BeB⁷⁺ at a bond length of 0.8: a lower bound from the local energy of a Jastrow function, built term by term from a shortlist

Two electrons move around these fixed nuclei, with positions (x, y, z) in bohr:
  1: charge 5 at (0, 0, −0.271)
  2: charge 4 at (0, 0, 0.529)
E is the ground-state energy. In atomic units, without the constant repulsion between the nuclei, H = −∇²/2 + V, where ∇ acts on the coordinates of both electrons, u is the distance between them, and V is 1/u plus the sum over electrons and nuclei of −(charge)/(distance). Write Δ for ∇².
A variational calculation with many Gaussians gives −33.023, a little above E (computed). The task is to prove a lower bound without a basis set.

Terms that are alike share a coefficient, and are written as sums:
  Σ is over all the nuclei
  Σ_A is over nucleus 1
  Σ_B is over nucleus 2
  Σ_K is over the pair (1, 2), 0.80 apart
Inside a sum, a is an electron's distance from the first nucleus and b from the second. So |∇a| = 1 and Δa = 2/a, and c = ∇a·∇b is the cosine of the angle between the directions to the two nuclei. Also r² = x² + y² + z². A term for one electron stands for its sum over both.
Terms for both electrons depend on u and, inside a sum, on the electrons' distances a₁ and a₂ from the nucleus, on Hylleraas's coordinates s = a₁ + a₂ and t = a₁ − a₂, and on the scalar product h of their positions measured from it. In those terms p = a₁a₂, and c is instead h/p, the cosine of the angle between the electrons. Then
  |∇s|² = 2, |∇t|² = 2, |∇u|² = 2, |∇h|² = (s² + t²)/2, ∇s·∇t = 0, ∇s·∇u = s(1 − c)/u, ∇s·∇h = sc, ∇t·∇u = t(1 + c)/u, ∇t·∇h = −tc, ∇u·∇h = −u, Δs = 2s/p, Δt = −2t/p, Δu = 4/u, Δh = 0.
They may also use v = z/√(0.1 + r²), with a subscript for the electron.

The local energy of φ = exp(−S) is
  W = Hφ/φ = V + ΔS/2 − |∇S|²/2.
For any state ψ, integration by parts gives ⟨ψ|H − W|ψ⟩ = ∫|∇ψ − ψ∇φ/φ|²/2 ≥ 0, so E ≥ inf W (Barta's inequality). Here S must be finite inside the region. It may have cusps, but no kink across a surface, which would add a delta function to W. W is concave in the coefficients of S, so optimizing them is a convex problem with one constraint for each configuration, and only a few constraints are active. Adding a multiple of f to S changes W at the rate Δf/2 − ∇S·∇f. It can raise the best bound by at most its coefficient times the sum of these rates, weighted by the active constraints' Lagrange multipliers. Limits are for ε → 0⁺. Where W diverges, the constraint is that its leading coefficient is not negative, and the rates are those of that coefficient. The rates use the printed coefficients. Multipliers and optimized values are only computed. The multipliers add up to 1, apart from those where W diverges, and negligible ones are left out. “Proved” means that W ≥ the bound was verified for all configurations by interval arithmetic on boxes, with 1/r as a coordinate far away, and with each pole bounded through its coefficient. In six dimensions that is costly, so only the last S is proved. To keep it affordable, the optimization holds the coefficient of each pole at a nucleus above 0.06, and that of 1/u above 0.15. The proved bound is rounded down, and the gaps and the final percentage come from the printed energies.

Start with S = α Σ_A(a) + β Σ_B(a), a product of orbitals on all the nuclei. W's poles at the nuclei must not be negative, so α ≥ 5 and β ≥ 4. But far away all the ∇a are parallel, so |∇S|² tends to at least 162, and the best bound is only −81. S needs each cusp only near its own nucleus.

The first new term comes from a scan of logarithms and reciprocals of sums over the nuclei, with constants sized from the charges and the variational calculation. Every candidate in turn is added, with all the coefficients roughly optimized, and one is picked by how much of the gap to the computed E it closes, with a penalty for its length. The other candidates shown are sampled afterwards, favouring those that gain, but leaving out any that beat it or nearly tie.

Round 1. About 70 candidates are tried for a term γf, including these:
  f = ln(Σ(exp(−5a))), for which, with m for the sum, ∇m = Σ((−5 exp(−5a))∇a), Δm = Σ((25 − 10/a) exp(−5a)) and Δf = Δm/m − |∇m|²/m².
  f = ln(2 Σ_A(exp(−2.5a)) + Σ_B(exp(−2.5a))).
  f = ln(Σ(1/(1 + a)⁴)), for which, with m for the sum, ∇m = Σ((−4/(1 + a)⁵)∇a), Δm = Σ(20/(1 + a)⁶ − 8/(a(1 + a)⁵)) and Δf = Δm/m − |∇m|²/m².
  f = ln(Σ(1/(1 + a))), for which, with m for the sum, ∇m = Σ((−1/(1 + a)²)∇a), Δm = Σ(2/(1 + a)³ − 2/(a(1 + a)²)) and Δf = Δm/m − |∇m|²/m².
  f = ln(Σ(exp(−4a))), for which, with m for the sum, ∇m = Σ((−4 exp(−4a))∇a), Δm = Σ((16 − 8/a) exp(−4a)) and Δf = Δm/m − |∇m|²/m².
With all the coefficients optimized again:
  f | best γ | bound
  ln(Σ(exp(−5a))) | −0.74 | −36.8
  ln(2 Σ_A(exp(−2.5a)) + Σ_B(exp(−2.5a))) | −2.1 | −34.8
  ln(Σ(1/(1 + a)⁴)) | −1.4 | −38.4
  ln(Σ(1/(1 + a))) | −11 | −40.9
  ln(Σ(exp(−4a))) | −0.99 | −35.8
Keep ln(2 Σ_A(exp(−2.5a)) + Σ_B(exp(−2.5a))), so that S = α Σ_A(a) + β Σ_B(a) + γ ln(2 Σ_A(exp(−2.5a)) + Σ_B(exp(−2.5a))).
Refined further, the optimum has γ ≈ −2.14, β ≈ −0.0613 and α ≈ 0.0479, and before rounding gives inf W ≈ −34.84 (computed), which leaves a gap of 1.8 to the computed E.
At the optimum, the active constraints are:
  (1) electron 1 at (−0.33, 0, −0.17), 0.35 from nucleus 1; electron 2 at (0.33, 0, −0.17), 0.35 from nucleus 1; u ≈ 0.66: multiplier 0.78
  (2) electron 1 at (0.14, 0, −0.2), 0.16 from nucleus 1; electron 2 at (−0.23, 0, 0.69), 0.28 from nucleus 2; u ≈ 0.96: multiplier 0.22
  (3) electron 1 at (ε, 0, −0.271), on nucleus 1; electron 2 at (0.01, 0, 1.03), 0.50 from nucleus 2; u ≈ 1.3: εW → α − 2.34γ − 5 (to three digits), multiplier 3.2

Later terms often gain nothing until others are there, so a larger search, which is not shown, first makes a shortlist. From about 240 simple terms, sized in the same way, it adds many to S, picking each to reduce the mean square of W's shortfall below a goal near the computed E. It then drops the least useful of them until nine are left, and repeats the adding and dropping twice more.
The later rounds go back to the S of round 1, and only decide in what order to add these terms, and when to stop. Each optimizes roughly with every unused one, then fully with the three that look best, and keeps the best of those. Their pairs are tried too, and the best pair is kept instead if it does clearly better and none of the three gains much alone. Only then are the pairs shown, without near-ties. A few other terms are drawn at random for comparison. They are never kept, and are left out if they nearly tie with the best of the three, or beat it.

Round 2. The shortlist has nine candidates for a term δf, and these look best:
  f = u/(1 + u), Δf = 4/(u(1 + u)) − 8/(1 + u)² + 4u/(1 + u)³.
  f = Σ_K(b/(1 + a)), Δf = Σ_K(2/(b(1 + a)) − 2b/(a(1 + a)²) − 2c/(1 + a)² + 2b/(1 + a)³).
  f = Σ(h/(1 + s)²), Δf = Σ(−4hs/(p(1 + s)³) − 4sc/(1 + s)³ + 12h/(1 + s)⁴).
Others, for comparison:
  f = Σ_B(t²u/(0.2 + s)³), Δf = Σ_B(4t²(2 + c)/(u(0.2 + s)³) + 4u/(0.2 + s)³ − 4t²u/(p(0.2 + s)³) + 6st²(c − 1)/(u(0.2 + s)⁴) − 6st²u/(p(0.2 + s)⁴) + 24t²u/(0.2 + s)⁵).
  f = 1/Σ(a), for which, with m for the sum, ∇m = Σ((1)∇a), Δm = Σ(2/a) and Δf = 2|∇m|²/m³ − Δm/m².
  f = Σ(t²/((1 + s)²(1 + u))), Δf = Σ(4/((1 + s)²(1 + u)) − 4t²/(p(1 + s)²(1 + u)) − 4t²(2 + c)/(u(1 + s)²(1 + u)²) + 4t²/((1 + s)²(1 + u)³) − 4st²/(p(1 + s)³(1 + u)) + 4st²(1 − c)/(u(1 + s)³(1 + u)²) + 12t²/((1 + s)⁴(1 + u))).
  f = Σ_A(t²u/(1 + s)²), Δf = Σ_A(4t²(2 + c)/(u(1 + s)²) + 4u/(1 + s)² − 4t²u/(p(1 + s)²) + 4st²(c − 1)/(u(1 + s)³) − 4st²u/(p(1 + s)³) + 12t²u/(1 + s)⁴).
With all the coefficients optimized again:
  f | rates at (1), (2), (3) | weighted sum | best δ | bound
  u/(1 + u) | −2.8, −0.98, 0 | −2.4 | −0.11 | −34.67
  Σ_K(b/(1 + a)) | 1.9, 1.0, −0.80 | −0.86 | −0.15 | −34.76
  Σ(h/(1 + s)²) | 1.6, 0.98, 0 | 1.5 | 0.077 | −34.75
  Σ_B(t²u/(0.2 + s)³) | 0.25, 2.7, 0 | 0.79 | no gain (meaning under about 1% of what is left to gain)
  1/Σ(a) | 6.33, 1.89, −1.56 | 0.36 | no gain
  Σ(t²/((1 + s)²(1 + u))) | 0.61, 0.35, −0.33 | −0.50 | no gain
  Σ_A(t²u/(1 + s)²) | 0.46, −1.1, −1.0 | −3.1 | no gain
Some pairs, as δf + ηg:
  f | g | best δ, η | bound
  u/(1 + u) | Σ_K(b/(1 + a)) | −0.098, −0.030 | −34.67
  Σ(h/(1 + s)²) | Σ_K(b/(1 + a)) | 0.045, −0.12 | −34.72
  u/(1 + u) | Σ(h/(1 + s)²) | −0.43, −0.18 | −34.53
Keep u/(1 + u) and Σ(h/(1 + s)²), so that S = α Σ_A(a) + β Σ_B(a) + γ ln(2 Σ_A(exp(−2.5a)) + Σ_B(exp(−2.5a))) + δu/(1 + u) + η Σ(h/(1 + s)²).
Refined further, the optimum has η ≈ −0.177, δ ≈ −0.425, γ ≈ −2.2, β ≈ −0.00752 and α ≈ −0.098, and before rounding gives inf W ≈ −34.53 (computed), which leaves a gap of 1.5.
At the optimum, the active constraints are:
  (1) electron 1 at (0.11, 0, −0.19), 0.14 from nucleus 1; electron 2 at (0.35, 0, 0.6), 0.36 from nucleus 2; u ≈ 0.83: multiplier 0.52
  (2) electron 1 at (0.16, 0, −0.23), 0.17 from nucleus 1; electron 2 at (−0.38, 0, 0.7), 0.42 from nucleus 2; u ≈ 1.1: multiplier 0.48
  (3) electron 1 at (ε, 0, −0.271), on nucleus 1; electron 2 at (0.43, 0, 1.09), 0.71 from nucleus 2; u ≈ 1.4: εW → α − 2.34γ − 5 (to three digits), multiplier 0.96
  (4) electron 1 at (0.17, 0, −0.23), 0.17 from nucleus 1; electron 2 at (0.17 + 0.7ε, −0.3ε, 0.7ε − 0.23), 0.17 from nucleus 1; u → 0: εW → 1.93δ + 0.967 (to three digits), multiplier 0.2

Round 3. The shortlist has seven candidates for a term ζf, and these look best:
  f = ln(2 Σ_A(exp(−6a)) + Σ_B(exp(−6a))).
  f = z/√(0.05 + r²), Δf = 3r²z/((0.05 + r²)²√(0.05 + r²)) − 5z/((0.05 + r²)√(0.05 + r²)).
  f = Σ_A(t²/(0.3 + u)), Δf = Σ_A(4/(0.3 + u) − 4t²/(p(0.3 + u)) − 4t²(2 + c)/(u(0.3 + u)²) + 4t²/(0.3 + u)³).
Others, for comparison:
  f = Σ(t²u/(0.5 + s)²), Δf = Σ(4t²(2 + c)/(u(0.5 + s)²) + 4u/(0.5 + s)² − 4t²u/(p(0.5 + s)²) + 4st²(c − 1)/(u(0.5 + s)³) − 4st²u/(p(0.5 + s)³) + 12t²u/(0.5 + s)⁴).
  f = ln(0.2 Σ_A(exp(−5a)) + Σ_B(exp(−5a))).
  f = Σ_B(a²/(0.2 + a)), Δf = Σ_B(6/(0.2 + a) − 6a/(0.2 + a)² + 2a²/(0.2 + a)³).
  f = ln(Σ(1/(1 + a)²)), for which, with m for the sum, ∇m = Σ((−2/(1 + a)³)∇a), Δm = Σ(6/(1 + a)⁴ − 4/(a(1 + a)³)) and Δf = Δm/m − |∇m|²/m².
With all the coefficients optimized again:
  f | rates at (1), (2), (3), (4) | weighted sum | best ζ | bound
  ln(2 Σ_A(exp(−6a)) + Σ_B(exp(−6a))) | −3.5, 8.7, −6.0, 0 | −3.4 | −0.10 | −34.32
  z/√(0.05 + r²) | 2.9, 2.4, 0, 0 | 2.7 | 0.037 | −34.48
  Σ_A(t²/(0.3 + u)) | −8.3, −2.5, −1.7, 0 | −7.1 | −0.084 | −34.34
  Σ(t²u/(0.5 + s)²) | 2.2, −0.42, −1.9, 0 | −0.88 | no gain
  ln(0.2 Σ_A(exp(−5a)) + Σ_B(exp(−5a))) | 1.2, 11, −4.6, 0 | 1.5 | 0.10 | −34.44
  Σ_B(a²/(0.2 + a)) | 1.7, −1.0, 0, 0 | 0.40 | 0.32 | −34.42
  ln(Σ(1/(1 + a)²)) | 0.172, 3.19, −1.53, 0 | 0.15 | no gain
Keep ln(2 Σ_A(exp(−6a)) + Σ_B(exp(−6a))), so that S = α Σ_A(a) + β Σ_B(a) + γ ln(2 Σ_A(exp(−2.5a)) + Σ_B(exp(−2.5a))) + δu/(1 + u) + η Σ(h/(1 + s)²) + ζ ln(2 Σ_A(exp(−6a)) + Σ_B(exp(−6a))).
Refined further, the optimum has ζ ≈ −0.101, η ≈ −0.192, δ ≈ −0.405, γ ≈ −1.85, β ≈ 0.0282 and α ≈ 0.132, and before rounding gives inf W ≈ −34.32 (computed), which leaves a gap of 1.3.
At the optimum, the active constraints are:
  (1) electron 1 at (0.18, 0, −0.22), 0.19 from nucleus 1; electron 2 at (−0.31, 0, 0.78), 0.40 from nucleus 2; u ≈ 1.1: multiplier 0.46
  (2) electron 1 at (0.13, 0, −0.2), 0.15 from nucleus 1; electron 2 at (0.45, 0, 0.17), 0.58 from nucleus 2; u ≈ 0.49: multiplier 0.44
  (3) electron 1 at (−0.29, 0, −0.19), 0.30 from nucleus 1; electron 2 at (0.61, 0, 0.15), 0.72 from nucleus 2; u ≈ 0.96: multiplier 0.1
  (4) electron 1 at (ε, 0, −0.271), on nucleus 1; electron 2 at (0.01, 0, 1.03), 0.50 from nucleus 2; u ≈ 1.3: εW → α − 2.34γ − 5.98ζ − 5 (to three digits), multiplier 1.9

Round 4. The shortlist has six candidates for a term κf, and these look best:
  f = Σ_K(b/(1 + a)).
  f = Σ_A(t²/(0.3 + u)).
  f = Σ_K(1/(0.02 + ab)), Δf = Σ_K(−2a/(b(0.02 + ab)²) − 2b/(a(0.02 + ab)²) − 2c/(0.02 + ab)² + 2a²/(0.02 + ab)³ + 2b²/(0.02 + ab)³ + 4abc/(0.02 + ab)³).
Another, for comparison:
  f = Σ_A(ln(0.2 + a²)), Δf = Σ_A(6/(0.2 + a²) − 4a²/(0.2 + a²)²).
With all the coefficients optimized again:
  f | rates at (1), (2), (3), (4) | weighted sum | best κ | bound
  Σ_K(b/(1 + a)) | 0.034, 2.0, 0.70, −0.80 | −0.55 | −0.29 | −34.26
  Σ_A(t²/(0.3 + u)) | −2.3, −6.1, 1.5, −1.6 | −6.6 | −0.088 | −34.15
  Σ_K(1/(0.02 + ab)) | 160, 170, 79, −2000 | −3600 | −0.000013 | −34.28
  Σ_A(ln(0.2 + a²)) | −2.5, 1.6, −7.9, 0 | −1.2 | no gain
Keep Σ_A(t²/(0.3 + u)), so that S = α Σ_A(a) + β Σ_B(a) + γ ln(2 Σ_A(exp(−2.5a)) + Σ_B(exp(−2.5a))) + δu/(1 + u) + η Σ(h/(1 + s)²) + ζ ln(2 Σ_A(exp(−6a)) + Σ_B(exp(−6a))) + κ Σ_A(t²/(0.3 + u)).
Refined further, the optimum has κ ≈ −0.0891, ζ ≈ −0.0748, η ≈ −0.0531, δ ≈ −0.396, γ ≈ −1.92, β ≈ −0.0102 and α ≈ 0.124, and before rounding gives inf W ≈ −34.15 (computed), which leaves a gap of 1.1.
At the optimum, the active constraints are:
  (1) electron 1 at (0.25, 0, −0.19), 0.26 from nucleus 1; electron 2 at (−0.32, 0, 0.64), 0.34 from nucleus 2; u ≈ 1.0: multiplier 0.37
  (2) electron 1 at (0.2, 0, −0.19), 0.22 from nucleus 1; electron 2 at (0.36, 0, 0.19), 0.49 from nucleus 2; u ≈ 0.41: multiplier 0.31
  (3) electron 1 at (0.25, 0.01, −0.19), 0.26 from nucleus 1; electron 2 at (0.28, 0, 0.56), 0.28 from nucleus 2; u ≈ 0.75: multiplier 0.2
  (4) electron 1 at (−0.29, 0, −0.17), 0.31 from nucleus 1; electron 2 at (0.51, 0, 0.13), 0.65 from nuclei 1 and 2; u ≈ 0.85: multiplier 0.12
  (5) electron 1 at (ε², 0, −0.271), on nucleus 1; electron 2 at (0.9ε, 0, −0.271 − 0.5ε), on nucleus 1; u → 0: ε²W → α − 2.34γ − 5.98ζ − 5 (to three digits), multiplier 2.9

Round 5. The shortlist has five candidates for a term νf, and these look best:
  f = Σ_K(b/(1 + a)).
  f = Σ_K(1/(0.02 + ab)).
  f = Σ(u²/(0.2 + s)²), Δf = Σ(12/(0.2 + s)² − 8s(1 − c)/(0.2 + s)³ − 4su²/(p(0.2 + s)³) + 12u²/(0.2 + s)⁴).
Others, for comparison:
  f = ln(30 Σ_A(exp(−4a)) + Σ_B(exp(−4a))).
  f = ln(0.02 + r²), Δf = 6/(0.02 + r²) − 4r²/(0.02 + r²)².
With all the coefficients optimized again:
  f | rates at (1), (2), (3), (4), (5) | weighted sum | best ν | bound
  Σ_K(b/(1 + a)) | 0.64, 2.4, 1.1, 1.3, −0.80 | −0.96 | −0.59 | −33.79
  Σ_K(1/(0.02 + ab)) | 130, 120, 140, 80, −2000 | −5700 | −0.000076 | −33.89
  Σ(u²/(0.2 + s)²) | −5.0, 11, 7.4, −7.0, 0 | 2.2 | 0.066 | −34.05
  ln(30 Σ_A(exp(−4a)) + Σ_B(exp(−4a))) | 15.2, 6.43, 12.6, 15.4, −3.99 | 0.41 | 0.17 | −34.10
  ln(0.02 + r²) | −15, −7.9, −14, −19, 0 | −13 | −0.0045 | −34.10
Keep Σ_K(b/(1 + a)), so that S = α Σ_A(a) + β Σ_B(a) + γ ln(2 Σ_A(exp(−2.5a)) + Σ_B(exp(−2.5a))) + δu/(1 + u) + η Σ(h/(1 + s)²) + ζ ln(2 Σ_A(exp(−6a)) + Σ_B(exp(−6a))) + κ Σ_A(t²/(0.3 + u)) + ν Σ_K(b/(1 + a)).
Refined further, the optimum has ν ≈ −0.593, κ ≈ −0.114, ζ ≈ −0.0867, η ≈ −0.0106, δ ≈ −0.319, γ ≈ −1.66, β ≈ 0.645 and α ≈ 0.186, and before rounding gives inf W ≈ −33.79 (computed), which leaves a gap of 0.77.
At the optimum, the active constraints are:
  (1) electron 1 at (0.14, 0, −0.23), 0.15 from nucleus 1; electron 2 at (0.19, 0, 0.19), 0.39 from nucleus 2; u ≈ 0.42: multiplier 0.37
  (2) electron 1 at (0.2, 0, −0.33), 0.21 from nucleus 1; electron 2 at (0.22, 0, 0.55), 0.22 from nucleus 2; u ≈ 0.88: multiplier 0.3
  (3) electron 1 at (0.2, 0, −0.33), 0.21 from nucleus 1; electron 2 at (−0.28, 0, 0.61), 0.29 from nucleus 2; u ≈ 1.1: multiplier 0.22
  (4) electron 1 at (0.16, 0, −0.19), 0.18 from nucleus 1; electron 2 at (−0.44, 0, −1.05), 0.89 from nucleus 1; u ≈ 1.0: multiplier 0.11
  (5) electron 1 at (ε², 0, −0.271), on nucleus 1; electron 2 at (ε, 0, −0.271 − 0.3ε), on nucleus 1; u → 0: ε²W → α − 2.34γ − 5.98ζ − 0.8ν − 5 (to three digits), multiplier 0.62

Round 6. The shortlist has four candidates for a term τf, and these look best:
  f = Σ_K(1/(0.02 + ab)).
  f = (v₁ − v₂)²/(0.3 + u).
  f = Σ(u²/(0.2 + s)²).
Others, for comparison:
  f = ln(Σ(exp(−10a))), for which, with m for the sum, ∇m = Σ((−10 exp(−10a))∇a), Δm = Σ((100 − 20/a) exp(−10a)) and Δf = Δm/m − |∇m|²/m².
  f = Σ_B(t²u/(1 + s)³), Δf = Σ_B(4t²(2 + c)/(u(1 + s)³) + 4u/(1 + s)³ − 4t²u/(p(1 + s)³) + 6st²(c − 1)/(u(1 + s)⁴) − 6st²u/(p(1 + s)⁴) + 24t²u/(1 + s)⁵).
  f = u, Δf = 4/u.
  f = Σ_A(h/(0.5 + s)³), Δf = Σ_A(−6hs/(p(0.5 + s)⁴) − 6sc/(0.5 + s)⁴ + 24h/(0.5 + s)⁵).
With all the coefficients optimized again:
  f | rates at (1), (2), (3), (4), (5) | weighted sum | best τ | bound
  Σ_K(1/(0.02 + ab)) | 170, 220, 190, 120, −2000 | −1100 | no gain
  (v₁ − v₂)²/(0.3 + u) | −30, −11, −2.3, 2.8, 0 | −15 | −0.013 | −33.69
  Σ(u²/(0.2 + s)²) | 11, 2.0, −8.0, −7.4, 0 | 2.1 | 0.049 | −33.70
  ln(Σ(exp(−10a))) | −6.2, 1.4, 15, 33, −10 | −1.1 | no gain
  Σ_B(t²u/(1 + s)³) | 0.25, 0.12, 0.11, −0.27, 0 | 0.12 | 0.095 | −33.78
  u | 5.3, −1.2, −5.9, −7.1, 0 | −0.48 | −0.10 | −33.78
  Σ_A(h/(0.5 + s)³) | −1.8, −0.070, 0.94, 1.1, 0 | −0.36 | −0.16 | −33.75
Keep (v₁ − v₂)²/(0.3 + u), so that S = α Σ_A(a) + β Σ_B(a) + γ ln(2 Σ_A(exp(−2.5a)) + Σ_B(exp(−2.5a))) + δu/(1 + u) + η Σ(h/(1 + s)²) + ζ ln(2 Σ_A(exp(−6a)) + Σ_B(exp(−6a))) + κ Σ_A(t²/(0.3 + u)) + ν Σ_K(b/(1 + a)) + τ(v₁ − v₂)²/(0.3 + u).
Refined further, the optimum has τ ≈ −0.013, ν ≈ −0.566, κ ≈ −0.122, ζ ≈ −0.0893, η ≈ 0.0129, δ ≈ −0.379, γ ≈ −1.64, β ≈ 0.626 and α ≈ 0.235, and before rounding gives inf W ≈ −33.69 (computed), which leaves a gap of 0.67.
At the optimum, the active constraints are:
  (1) electron 1 at (0, 0.11, −0.16), 0.16 from nucleus 1; electron 2 at (0.36, 0, 0.18), 0.50 from nucleus 2; u ≈ 0.51: multiplier 0.43
  (2) electron 1 at (0.21, 0, 0.57), 0.21 from nucleus 2; electron 2 at (0.24, 0, −0.3), 0.24 from nucleus 1; u ≈ 0.87: multiplier 0.22
  (3) electron 1 at (0.22, 0, −0.29), 0.22 from nucleus 1; electron 2 at (−0.29, 0, 0.64), 0.31 from nucleus 2; u ≈ 1.1: multiplier 0.17
  (4) electron 1 at (0, 0, −0.59), 0.32 from nucleus 1; electron 2 at (0.1, 0, 13.4), 13 from nucleus 2; u ≈ 14: multiplier 0.14
  (5) electron 1 at (0.05, 0, −0.17), 0.11 from nucleus 1; electron 2 at (0.26, 0, −0.11), 0.31 from nucleus 1; u ≈ 0.22: multiplier 0.04
  (6) electron 1 at (ε², 0, −0.271), on nucleus 1; electron 2 at (0.9ε, 0, −0.271 − 0.5ε), on nucleus 1; u → 0: ε²W → α − 2.34γ − 5.98ζ − 0.8ν − 5 (to three digits), multiplier 1.7

Round 7. The shortlist has three candidates for a term ξf:
  f = z/√(0.05 + r²).
  f = Σ_K(1/(0.02 + ab)).
  f = Σ(u²/(0.2 + s)²).
Others, for comparison:
  f = ln(0.7 Σ_A(exp(−4a)) + Σ_B(exp(−4a))).
  f = Σ_A(h/(0.2 + s)²), Δf = Σ_A(−4hs/(p(0.2 + s)³) − 4sc/(0.2 + s)³ + 12h/(0.2 + s)⁴).
With all the coefficients optimized again:
  f | rates at (1), (2), (3), (4), (5), (6) | weighted sum | best ξ | bound
  z/√(0.05 + r²) | 0.16, 0.48, 1.4, 3.9, 2.3, 0 | 1.1 | 0.019 | −33.686
  Σ_K(1/(0.02 + ab)) | 120, 200, 170, 63, 140, −2000 | −3300 | −0.000043 | −33.629
  Σ(u²/(0.2 + s)²) | 6.2, 3.1, −7.0, −0.58, 16, 0 | 2.7 | 0.033 | −33.635
  ln(0.7 Σ_A(exp(−4a)) + Σ_B(exp(−4a))) | −0.707, 4.57, 9.51, 32.2, −10.3, −3.78 | −0.012 | no gain
  Σ_A(h/(0.2 + s)²) | −2.4, −0.65, 1.7, 0.38, −6.8, 0 | −1.1 | −0.053 | −33.652
Some pairs, as ξf + θg:
  f | g | best ξ, θ | bound
  Σ_K(1/(0.02 + ab)) | z/√(0.05 + r²) | −0.000063, 0.043 | −33.54
  Σ_K(1/(0.02 + ab)) | Σ(u²/(0.2 + s)²) | −0.000037, 0.036 | −33.57
  Σ(u²/(0.2 + s)²) | z/√(0.05 + r²) | 0.036, 0.025 | −33.62
Keep Σ_K(1/(0.02 + ab)) and z/√(0.05 + r²), so that S = α Σ_A(a) + β Σ_B(a) + γ ln(2 Σ_A(exp(−2.5a)) + Σ_B(exp(−2.5a))) + δu/(1 + u) + η Σ(h/(1 + s)²) + ζ ln(2 Σ_A(exp(−6a)) + Σ_B(exp(−6a))) + κ Σ_A(t²/(0.3 + u)) + ν Σ_K(b/(1 + a)) + τ(v₁ − v₂)²/(0.3 + u) + ξ Σ_K(1/(0.02 + ab)) + θz/√(0.05 + r²).
Refined further, the optimum has θ ≈ 0.0428, ξ ≈ −0.0000619, τ ≈ −0.0236, ν ≈ −0.542, κ ≈ −0.133, ζ ≈ −0.0958, η ≈ 0.0911, δ ≈ −0.322, γ ≈ −1.58, β ≈ 0.702 and α ≈ 0.238, and before rounding gives inf W ≈ −33.54 (computed), which leaves a gap of 0.52.
At the optimum, the active constraints with the largest multipliers are:
  (1) electron 1 at (−0.08, 0.18, −0.24), 0.20 from nucleus 1; electron 2 at (0.38, 0, 0.18), 0.52 from nucleus 2; u ≈ 0.65: multiplier 0.35
  (2) electron 1 at (0.22, 0, 0.59), 0.23 from nucleus 2; electron 2 at (0.24, 0, −0.39), 0.27 from nucleus 1; u ≈ 0.98: multiplier 0.33
  (3) electron 1 at (0.045, 0, −0.229), 0.062 from nucleus 1; electron 2 at (0.242, 0, −0.211), 0.25 from nucleus 1; u ≈ 0.20: multiplier 0.15
  (4) electron 1 at (0.24, 0, −0.17), 0.26 from nucleus 1; electron 2 at (−0.05, 0, 0.08), 0.35 from nucleus 1; u ≈ 0.38: multiplier 0.08

Round 8. The shortlist has one candidate for a term ωf:
  f = Σ(u²/(0.2 + s)²).
Others, for comparison:
  f = ln(0.1 Σ_A(exp(−4a)) + Σ_B(exp(−4a))).
  f = ln(0.7 Σ_A(exp(−5a)) + Σ_B(exp(−5a))).
  f = ln(Σ(a)), for which, with m for the sum, ∇m = Σ((1)∇a), Δm = Σ(2/a) and Δf = Δm/m − |∇m|²/m².
With all the coefficients optimized again:
  f | best ω | bound
  Σ(u²/(0.2 + s)²) | 0.044 | −33.45
  ln(0.1 Σ_A(exp(−4a)) + Σ_B(exp(−4a))) | 0.024 | −33.53
  ln(0.7 Σ_A(exp(−5a)) + Σ_B(exp(−5a))) | no gain
  ln(Σ(a)) | −0.024 | −33.53
Keep Σ(u²/(0.2 + s)²), so that S = α Σ_A(a) + β Σ_B(a) + γ ln(2 Σ_A(exp(−2.5a)) + Σ_B(exp(−2.5a))) + δu/(1 + u) + η Σ(h/(1 + s)²) + ζ ln(2 Σ_A(exp(−6a)) + Σ_B(exp(−6a))) + κ Σ_A(t²/(0.3 + u)) + ν Σ_K(b/(1 + a)) + τ(v₁ − v₂)²/(0.3 + u) + ξ Σ_K(1/(0.02 + ab)) + θz/√(0.05 + r²) + ω Σ(u²/(0.2 + s)²).
Refined further, the optimum has ω ≈ 0.0442, θ ≈ 0.0395, ξ ≈ −0.0000497, τ ≈ −0.0187, ν ≈ −0.513, κ ≈ −0.122, ζ ≈ −0.0964, η ≈ 0.262, δ ≈ −0.425, γ ≈ −1.6, β ≈ 0.653 and α ≈ 0.227, and before rounding gives inf W ≈ −33.45 (computed), which leaves a gap of 0.43.

With the coefficients rounded one at a time, optimizing the rest again, and with room left for the interval arithmetic,
  S = 0.23 Σ_A(a) + 0.66 Σ_B(a) − 1.6 ln(2 Σ_A(exp(−2.5a)) + Σ_B(exp(−2.5a))) − 0.415u/(1 + u) + 0.24 Σ(h/(1 + s)²) − 0.096 ln(2 Σ_A(exp(−6a)) + Σ_B(exp(−6a))) − 0.12 Σ_A(t²/(0.3 + u)) − 0.52 Σ_K(b/(1 + a)) − 0.02(v₁ − v₂)²/(0.3 + u) − 0.00005 Σ_K(1/(0.02 + ab)) + 0.04z/√(0.05 + r²) + 0.04 Σ(u²/(0.2 + s)²)
is proved to give E ≥ −33.5. Without the electrons' repulsion the energy would be −35.64 (computed), so the bound recovers about 82% of what the repulsion adds.